A massless particle in a potential that changes its power: local-energy bounds for a nonlocal operator

In the continuum in three dimensions (ħ = c = 1), H = |p| + V(r), where |p| = √(−∇²) and V = 0.5(1 + r²)^(3/2). Bound the lowest level E for ℓ = 0, ℓ = 1 and ℓ = 3. Gaps are relative to the kinetic energy.

Bounds are rounded outwards (lower ones down, upper ones up). Gaps come from the printed numbers.

Dividing out r^ℓ turns each sector into the radial problem in D = 3 + 2ℓ dimensions. The kernel of |p| is negative off the diagonal, so Barta's inequality survives: E ≥ inf L, with L = V + (|p|ψ)/ψ, for any positive ψ. Take ψ = z^h Q(z), with z = a²/(a² + r²), h = (D + 1)/2 and a polynomial Q. Since z^h is the Poisson kernel, |p| acts on it by a derivative in a, and further derivatives give |p|z^(h+j) = z^h Tⱼ(z)/a, with T₀ = 2hz − 1 and Tⱼ₊₁ = Tⱼ + [Tⱼ/2 − (1 − z)(hTⱼ + zTⱼ′)]/(h + j). For each number of terms, a is chosen anew and linear programs choose Q, which is rounded to integers, and interval arithmetic proves each infimum. The tables show L at a few radii, the Ritz upper bound from the same functions, and the gap between the two bounds.

For ℓ = 0, D = 3, and the recursion starts with T₀ = −1 + 4z, T₁ = −1/4 − 2z + 6z², T₂ = −1/8 − z/2 − 3z² + 8z³ and T₃ = −5/64 − z/4 − 3z²/4 − 4z³ + 10z⁴.
- a = 1.2 and Q = 1 give L = V + (−5 + 20z)/6 ≥ 2.51, tightest at r ≈ 0.87. This ψ has ⟨|p|⟩ = 5/4 and ⟨V⟩ ≈ 2.4201.
- a = 1.5 and Q = 1 + 3185z give L = V + (−1063 − 8488z + 25480z²)/(2Q) ≥ 2.59, tightest at r ≈ 0.91.
- a = 2.5 and Q = 11 − 36z + 31z² give L = V + (−47 + 804z − 2472z² + 1984z³)/(20Q) ≥ 2.72, tightest at r ≈ 0.64.
- a = 2 and Q = 13 − 63z + 96z² − 36z³ give L = V + (−103 + 2224z − 10224z² + 14592z³ − 5760z⁴)/(32Q) ≥ 2.768, tightest at r ≈ 0.75.
- a = 2.5 and Q = 313 − 3326z + 13604z² − 26492z³ + 24209z⁴ − 7766z⁵ give L ≥ 2.7975, tightest at r ≈ 0 and 0.92.
terms | L(0.15) | L(0.5) | L(1) | L(2) | L(5) | lower | upper | gap | lower bound's time
1 | 2.97 | 2.71 | 2.55 | 5.64 | 65.64 | 2.51 | 3.671 | 72% | 6 ms
2 | 2.98 | 2.78 | 2.61 | 5.23 | 63.28 | 2.59 | 2.863 | 17% | 0.1 s
3 | 2.739 | 2.724 | 2.747 | 3.323 | 66.59 | 2.72 | 3.0466 | 20% | 0.2 s
4 | 2.778 | 2.773 | 2.777 | 2.996 | 66.52 | 2.768 | 2.8073 | 2.4% | 0.2 s
6 | 2.7980 | 2.7995 | 2.7977 | 2.8563 | 65.53 | 2.7975 | 2.80184 | 0.27% | 1.2 s
With up to eight terms Ritz reaches 2.80097, which leaves a gap of 0.22% of the kinetic energy, itself about 1.61.

For ℓ = 1, D = 5, and the recursion starts with T₀ = −1 + 6z, T₁ = −1/6 − 2z + 8z², T₂ = −1/16 − 3z/8 − 3z² + 10z³ and T₃ = −1/32 − 3z/20 − 3z²/5 − 4z³ + 12z⁴.
- a = 1.2 and Q = 1 give L = V + (−5 + 30z)/6 ≥ 3.52, tightest at r ≈ 1.1. This ψ has ⟨|p|⟩ = 25/12 and ⟨V⟩ ≈ 2.1593.
- a = 1.5 and Q = 1 + 3563z give L = V + (−3569 − 42720z + 171024z²)/(9Q) ≥ 3.6, tightest at r ≈ 1.1.
- a = 2 and Q = 2 − 11z + 16z² give L = V + (−7 + 168z − 816z² + 960z³)/(12Q) ≥ 3.748, tightest at r ≈ 1.1.
- a = 2 and Q = 25 − 121z + 184z² − 73z³ give L = V + (−6745 + 160296z − 708576z² + 1023360z³ − 420480z⁴)/(960Q) ≥ 3.807, tightest at r ≈ 0.91 and 1.8.
- a = 2.5 and Q = 525 − 5095z + 19248z² − 35073z³ + 30326z⁴ − 9463z⁵ give L ≥ 3.8373, tightest at r ≈ 1.0 and 1.7.
terms | L(0.2) | L(0.6) | L(1.2) | L(2.5) | L(6) | lower | upper | gap | lower bound's time
1 | 4.56 | 3.96 | 3.57 | 9.86 | 111.9 | 3.52 | 4.243 | 31% | 10 ms
2 | 4.32 | 3.93 | 3.64 | 9.42 | 109.6 | 3.6 | 3.889 | 12% | 0.1 s
3 | 4.102 | 3.919 | 3.759 | 4.751 | 112.7 | 3.748 | 3.8689 | 5.1% | 0.5 s
4 | 3.824 | 3.817 | 3.822 | 9.025 | 112.8 | 3.807 | 3.8505 | 1.9% | 0.3 s
6 | 3.8390 | 3.8414 | 3.8389 | 5.673 | 113.0 | 3.8373 | 3.84330 | 0.26% | 2.3 s
With up to eight terms Ritz reaches 3.84188, which leaves a gap of 0.19% of the kinetic energy, itself about 2.35.

For ℓ = 3, D = 9, and the recursion starts with T₀ = −1 + 10z, T₁ = −1/10 − 2z + 12z², T₂ = −1/40 − z/4 − 3z² + 14z³ and T₃ = −1/112 − z/14 − 3z²/7 − 4z³ + 16z⁴.
- a = 1.5 and Q = 1 give L = V + (−2 + 20z)/3 ≥ 5.3, tightest at r ≈ 1.2. This ψ has ⟨|p|⟩ = 3 and ⟨V⟩ ≈ 3.1923.
- a = 2 and Q = 5 − 27z + 38z² give L = V + (−13 + 378z − 1752z² + 2128z³)/(8Q) ≥ 5.49, tightest at r ≈ 1.3.
- a = 2 and Q = 41 − 208z + 332z² − 146z³ give L = V + (−1523 + 42192z − 192048z² + 292992z³ − 130816z⁴)/(112Q) ≥ 5.57, tightest at r ≈ 1.2.
- With two terms the search removed under 15% of the error, so no bound is listed.
terms | L(0.25) | L(0.8) | L(1.5) | L(3) | L(8) | lower | upper | gap | lower bound's time
1 | 6.37 | 5.57 | 5.60 | 16.48 | 261.6 | 5.3 | 6.193 | 25% | 7 ms
3 | 6.22 | 5.74 | 5.56 | 15.56 | 262.2 | 5.49 | 5.627 | 3.8% | 0.2 s
4 | 5.591 | 5.601 | 5.604 | 17.18 | 262.1 | 5.57 | 5.6185 | 1.3% | 0.2 s
With up to eight terms Ritz reaches 5.6056, which leaves a gap of 0.98% of the kinetic energy, itself about 3.62.

The step from ℓ = 0 to ℓ = 1 is between 1.0363 and 1.0444.